Weighted clusters for the transverse-field Ising antiferromagnet on a five-coordinated trigonal net, J = (1, 1, 1), h = 0.6

Spins 1/2 with Pauli matrices X, Y, Z sit on an infinite five-coordinated trigonal net. Its 3D cell has six sites (A1 to A6), and A4(1,0,0) is A4 shifted by (1,0,0) cells. Each cell's 15 bonds form three symmetry classes:
class 1, J₁ = 1: A1–A4, A1–A6, A2–A3, A2–A5, A3–A5, A4–A6 (making triangles)
class 2, J₂ = 1: A1–A4(1,0,0), A1–A6(0,0,1), A2–A3(−1,0,0), A2–A5(0,0,−1), A3–A5(0,−1,0), A4–A6(0,1,0) (making chains)
class 3, J₃ = 1: A1–A2, A3–A4(1,0,1), A5–A6(0,1,1) (making dimers)
H = Σ J ZᵢZⱼ − h Σ Xᵢ counts each bond once, with h = 0.6. Bound the ground-state energy per site, e.

Bounds are rounded outwards (lower ones down, upper ones up), and a tiny safety margin can shift even round values. Unless stated otherwise, gaps and percentages come from the printed numbers.

Let z₁, z₂, z₃ be the means of ⟨ZZ⟩ over each class and x that of ⟨X⟩ over the sites. Then e = z₁ + z₂ + 0.5 z₃ − 0.6 x. A site's X term anticommutes with its half of its bonds, of norm 2.5. Their squares add, so e ≥ −√(0.6² + 2.5²) ≥ −2.5710.

Any state bounds e from above. These repeat a unit along the given cell vectors, perhaps with commuting or disjoint gates on top, so that interval arithmetic can evaluate them on the infinite lattice.
optimized unit | repeated by | e ≤
twelve unentangled spins | (1,0,0) (0,1,0) (0,0,2) | −1.5851
twelve spins with 30 commuting gates exp(−iθSᶻSᶻ), one a bond, in local axes | (1,0,0) (0,1,0) (0,0,2) | −1.5875
one 16-site and one 8-site cluster | (1,1,0) (1,0,−2) (1,−1,0) | −1.5869
one 16-site and one 8-site cluster joined by five 4-site gates | (1,1,0) (1,0,−2) (1,−1,0) | −1.5875

For Anderson's cluster bound, spread one cell's total couplings, 6 for z₁, 6 for z₂, 3 for z₃ and −3.6 for x, over the matching terms in a cluster, to make an operator W. Averaged over its symmetry copies, ⟨W⟩ = 6e in the ground state, so e ≥ λ/6 for its lowest eigenvalue λ. The weights can be tuned, and other terms added with weights that cancel over equivalent places, since neither changes that average. These are five of 37 clusters tried with tuned weights, each the best trade-off of bound and simplicity in its size range, except III, picked as a weaker contrast:
I, a pentagon with one of its 14 neighbours: A1, A2, A3, A5(0,−1,0), A6(0,0,1), A5
II, A1 with its five neighbours and two further sites: A1, A4, A6, A2, A4(1,0,0), A6(0,0,1), A5(0,0,−1), A3(0,0,−1)
III, a hexagon with four of its 16 neighbours: A1, A2, A5, A2(0,0,1), A1(0,0,1), A6(0,0,1), A3, A4(0,0,1), A3(−1,0,0), A4(1,0,1)
IV, A1 with its five neighbours and five further sites: A1, A4, A6, A2, A4(1,0,0), A6(0,0,1), A5(0,0,−1), A3(0,0,−1), A5(0,−1,−1), A6(0,1,0), A3(−1,0,0)
V, A1 with its five neighbours and six further sites: A1, A4, A6, A2, A4(1,0,0), A6(0,0,1), A5(0,0,−1), A3(0,0,−1), A5(0,−1,−1), A6(0,1,0), A3(−1,0,0), A4(0,0,1)

The table has certified lower bounds on e, with the number of free weights in brackets. The gap is from a row's best bound to the best trial state's energy, relative to that energy's magnitude, 1.5875.
cluster | sites | bonds by class | equal weights | tuned weights | added pair terms | added three-site terms | gap | seconds
I | 6 | 3+2+2 | −1.8921 | −1.6447 (9) | −1.6422 (20) | −1.6398 (31) | 3.3% | 0.2
II | 8 | 4+3+2 | −1.7368 | −1.6257 (13) | −1.6118 (46) | −1.6085 (148) | 1.3% | 12
III | 10 | 6+4+4 | −1.9003 | −1.6364 (8) | −1.6264 (43) | not run | 2.5% | 2
IV | 11 | 4+6+4 | −1.8357 | −1.6160 (21) | −1.6057 (100) | not run | 1.1% | 21
V | 12 | 5+6+5 | −1.9572 | −1.6101 (24) | not run | not run | 1.4% | 10
On IV, tuned weights close 89% of the gap from −1.8357 and added pair terms 4.1%. The 8 sites of II beat the 10 of III by 0.0179.

Number the sites of II from 1 to 8. Each row's terms share its weight evenly.
for | terms | equal weight | mean in a ground state of that W | tuned weight
z₁ | 1–2 | 1.5 | −0.459 | 1.57
z₁ | 1–3 | 1.5 | −0.459 | 1.58
z₁ | 2–3 | 1.5 | −0.060 | 1.46
z₁ | 7–8 | 1.5 | −0.135 | 1.39
z₂ | 1–5 | 2 | −0.910 | 2.97
z₂ | 1–6 | 2 | −0.968 | 0.9
z₂ | 4–7 | 2 | −0.844 | 2.13
z₃ | 1–4 | 1.5 | −0.846 | 1.59
z₃ | 5–8 | 1.5 | −0.211 | 1.41
x | 1 | −0.45 | 0.098 | −1.69
x | 2 | −0.45 | 0.775 | 0
x | 3 | −0.45 | 0.775 | 0
x | 4 | −0.45 | 0.275 | −0.56
x | 5 | −0.45 | 0.341 | −0.87
x | 6 | −0.45 | 0.239 | −0.12
x | 7 | −0.45 | 0.450 | −0.36
x | 8 | −0.45 | 0.876 | 0
Equal weights let x be 0.098 on site 1 but 0.876 on the equivalent site 8. Tuning gives these two terms the weights −1.7 and 0, and both means become 0.404 in a mixture of the tuned W's lowest states. With these rounded weights, interval Cholesky factorization proves W ≥ −9.7554, so e ≥ −1.6259. The table's −1.6257 comes from a separate certificate, with the weights tuned to seven decimals.

That optimum still tells apart operators that the lattice makes equivalent. Added terms equalize the sets (a), (b) and (c) in turn, each the best of up to four tried, using ten of the 33 further free weights.
set | added terms | mean just before its turn | weight
(a) | Z₁Z₇ | 0.309 | −0.726
(a) | Z₁Z₈ | 0.341 | 0.842
(a) | Z₂Z₇ | −0.150 | −1.081
(a) | Z₃Z₈ | −0.330 | 0.036
(a) | Z₄Z₆ | 0.442 | 0.929
(b) | Y₁Y₅ | 0.184 | −0.109
(b) | Y₁Y₆ | 0.188 | −0.056
(b) | Y₄Y₇ | 0.286 | 0.165
(c) | Y₁Y₇ | −0.016 | −0.06
(c) | Y₁Y₈ | −0.001 | 0.115
(c) | Y₂Y₇ | −0.039 | −0.118
(c) | Y₃Y₈ | −0.017 | 0.008
(c) | Y₄Y₆ | 0.005 | 0.055
The 17 earlier weights are now 2.61, 1.556, 1.494, 0.34, 2.583, 1.954, 1.463, 1.799, 1.201, −1.71, −0.043, −0.049, −0.43, −0.671, −0.21, −0.483, −0.004. With this rounding, W ≥ −9.6814, so e ≥ −1.6136, a gain of 0.0123. With unrounded weights, the three steps bring 83%, 12% and 5% of the gain. The table's −1.6118 comes from a separate certificate, with all 46 free weights tuned to seven decimals.

The best lower bound is the table's entry for IV with added pair terms, whose certificate isn't printed. So −1.6057 ≤ e ≤ −1.5875, which is 0.0024 to 0.0206 below the unentangled state's −1.5851. Diagonalizing 12 sites with periods (1,1,0) (1,0,−1) (0,1,−1) gives an uncertified −1.3277, which the upper bound rules out for the infinite lattice.
uncertified mean | optimum of cluster IV | best trial state | difference × coefficient in e
z₁ | −0.3294 | −0.3278 | 0.0016
z₂ | −0.8582 | −0.8910 | −0.0328
z₃ | −0.4179 | −0.4019 | 0.0080
x | 0.3484 | 0.2797 | 0.0412
The last column adds up to 0.0180, which differs from cluster IV's gap of 0.0182 owing to rounding.

Retuning cluster IV, without added terms, at other values of h gives these bounds, beside its uncertified means:
h | e ≥ | z₁ | z₂ | z₃ | x
0 | −1.5001 | −0.33 | −1.00 | −0.33 | 0.00
0.2 | −1.5120 | −0.33 | −0.98 | −0.35 | 0.13
0.4 | −1.5511 | −0.33 | −0.92 | −0.39 | 0.26
0.8 | −1.7003 | −0.33 | −0.78 | −0.46 | 0.46
1 | −1.7991 | −0.32 | −0.72 | −0.47 | 0.53
1.4 | −2.0323 | −0.31 | −0.61 | −0.44 | 0.64
Used as a trial state at another h, the original ground state has energy e + (−x)(h − 0.6), which can't be below that row's bound. Since e ≤ −1.5875, h = 1 gives x ≤ (−1.7991 + 1.5875)/(−0.4) ≤ 0.529 and h = 0.2 gives x ≥ (−1.5120 + 1.5875)/0.4 ≥ 0.188.